Bose–Bose mixture on the square lattice with diagonals at filling 1 + 1

Each site of the infinite square lattice with diagonals (both diagonals of every square are bonds) holds any number of bosons a and b, with n = n_a + n_b. A site has 4 side bonds and 4 diagonal bonds.
H = −Σ_side K_ij − Σ_diagonal K_ij + Σ u_i, with K_ij = a_i†a_j + b_i†b_j + h.c. and u = 6n_a(n_a − 1) + 6n_b(n_b − 1) + 6n_a n_b.
Bound e, the lowest energy per site at mean density ⟨n_a⟩ = 1 and ⟨n_b⟩ = 1.

Bounds and percentage ranges are rounded outwards (lower ends down, upper ends up). Gaps and other percentages come from the printed numbers.

Anderson's bound writes H as a sum of overlapping cluster Hamiltonians h, each at least its lowest level. A chemical potential handles the density: replacing u by v = u − 3n shifts e by −6. Each h conserves N = Σ n, so small N can be diagonalized (levels at or near the minimum are rounded down, to certified floors). For the tail of large N, h is bounded by a sum of one-site floors, since ±K_ij ≤ n_i + n_j, and minimizing over the composition gives u ≥ (9/2)n² − 6n.
A side bond has h = −K₁₂ + (1/8)(v₁ + v₂). On |ab, ab⟩, |a², b²⟩, |ab², a⟩, |a²b, b⟩, |a²b², 0⟩ (symmetrized) it is [0, 0, −2, −2, 0; 0, 3/2, −√2, −√2, 0; −2, −√2, 3/2, 0, −√2; −2, −√2, 0, 3/2, −√2; 0, 0, −√2, −√2, 9/2]. For N = 0…5 the lowest levels, with their (N_a, N_b), are 0, −1.375 (1, 0), −2.41 (1, 1), −2.799 (2, 1), −2.8154 (2, 2), −2.106 (3, 2). For whole n the floor is 0.5625n² − 2.125n ≥ 0.7n − 3.4125 on each end, so h ≥ 0.7N − 6.825, which is at least −2.625 from N = 6 on.
A diagonal bond has the same h as a side bond.
So e ≥ 6 + 2 × (−2.8154) + 2 × (−2.8154) ≥ −5.262.

Trial states bound e from above. The best Gutzwiller product of one-site states that was found has probabilities P(0), P(1), … ≈ 0.033, 0.258, 0.439, 0.222, 0.044, 0.004, <0.001, … with |⟨a⟩| = 0.93 and |⟨b⟩| = 0.93. From its unrounded amplitudes, on-site energy 11.6733 and hopping −13.8802 give e ≤ −2.206. Products of clusters of 2 sites, holding 1/4 of the diagonal bonds, give −2.222.

In the table, a cluster's bonds first have equal weights within a class, each with its share of its ends. Then each u, n_a, n_b and bond gets its own weight. The chemical potential is optimized for every entry. Sectors up to the listed N are certified one by one, on symmetric states, which hold the lowest level by Perron–Frobenius. A 4-clique is four mutually bonded sites, and also counts as two triangles on one bond. Gaps from the reweighted bounds to −2.222 are relative to T = 13.9, the size of the hopping energy in the cluster product.
clusters | sites | N ≤ | states in the largest sector | e ≥ (equal) | e ≥ (reweighted) | gap | seconds
bonds | 2, 2 | 18 | 50 | −5.262 | −5.262 | 22% | 1
pairs of adjacent bonds of one class | 3, 3 | 10 | 225 | −4.182 | −4.122 | 14% | 2
triangles | 3 | 10 | 225 | −4.135 | −4.121 | 14% | 0.8
4-cliques | 4 | 12 | 952 | −3.631 | −3.631 | 10% | 1
two triangles on one bond | 4, 4, 4 | 15 | 10150 | −3.636 | −3.601 | 9.9% | 48

Once averaged over the lattice's symmetries, a state has the same ⟨n⟩, ⟨u⟩ and ⟨K⟩ throughout each class, and reweighting exploits that. The optimum of the equally weighted two triangles on one bond has these uncertified averages:
part | averages | its best share of the class's u or K
α: 2 sites of degree 2 | ⟨n⟩ = 2.00, ⟨u⟩ = 10.63 | 0.23
β: 1 site of degree 3 | ⟨n⟩ = 2.00, ⟨u⟩ = 10.73 | 0.21
γ: 1 site of degree 3 | ⟨n⟩ = 2.00, ⟨u⟩ = 11.01 | 0.45
2 side bonds α–β | ⟨K⟩ = 3.59 | 0.26
2 diagonal bonds α–γ | ⟨K⟩ = 3.63 | 0.92
1 side bond β–γ | ⟨K⟩ = 3.58 | 0.59
δ: 4 sites of degree 3 | ⟨n⟩ = 2.00, ⟨u⟩ = 10.81 | 0.11
4 side bonds δ–δ | ⟨K⟩ = 3.58 | 0.14
2 diagonal bonds δ–δ | ⟨K⟩ = 3.64 | 0.07
ε: 2 sites of degree 2 | ⟨n⟩ = 2.00, ⟨u⟩ = 10.61 | <0.01
ζ: 2 sites of degree 3 | ⟨n⟩ = 2.00, ⟨u⟩ = 10.87 | <0.01
2 side bonds ε–ζ | ⟨K⟩ = 3.55 | 0.01
2 diagonal bonds ε–ζ | ⟨K⟩ = 3.65 | 0.01
1 side bond ζ–ζ | ⟨K⟩ = 3.57 | <0.01
After reweighting, ⟨u⟩ = 10.82 on sites, ⟨K⟩ = 3.61 on side bonds and ⟨K⟩ = 3.61 on diagonal bonds. Leaving the weights of n, of u or of the bonds unoptimized gives −3.628, −3.634 or −3.630. With all weights free, also making equivalent sites agree on every P(n) up to n = 5 is inconclusive, as that search ended with a weaker bound. Thus −3.601 ≤ e ≤ −2.222, and the Gutzwiller bound is too high by 0.11% to 11% of T.

With the hopping scaled by s, using reweighted 4-cliques:
s | e ≥ | Gutzwiller e ≤
1/4 | 5.351 | 6.001
1/2 | 3.083 | 4.181
3/4 | −0.114 | 1.161
5/4 | −7.295 | −5.747
3/2 | −11.043 | −9.392
2 | −18.684 | −16.871
As e is concave in s, the true hopping energy at s = 1 is at least (−18.684 + 2.222)/1 = −16.462 and at most (−2.222 − 3.083)/0.5 = −10.61.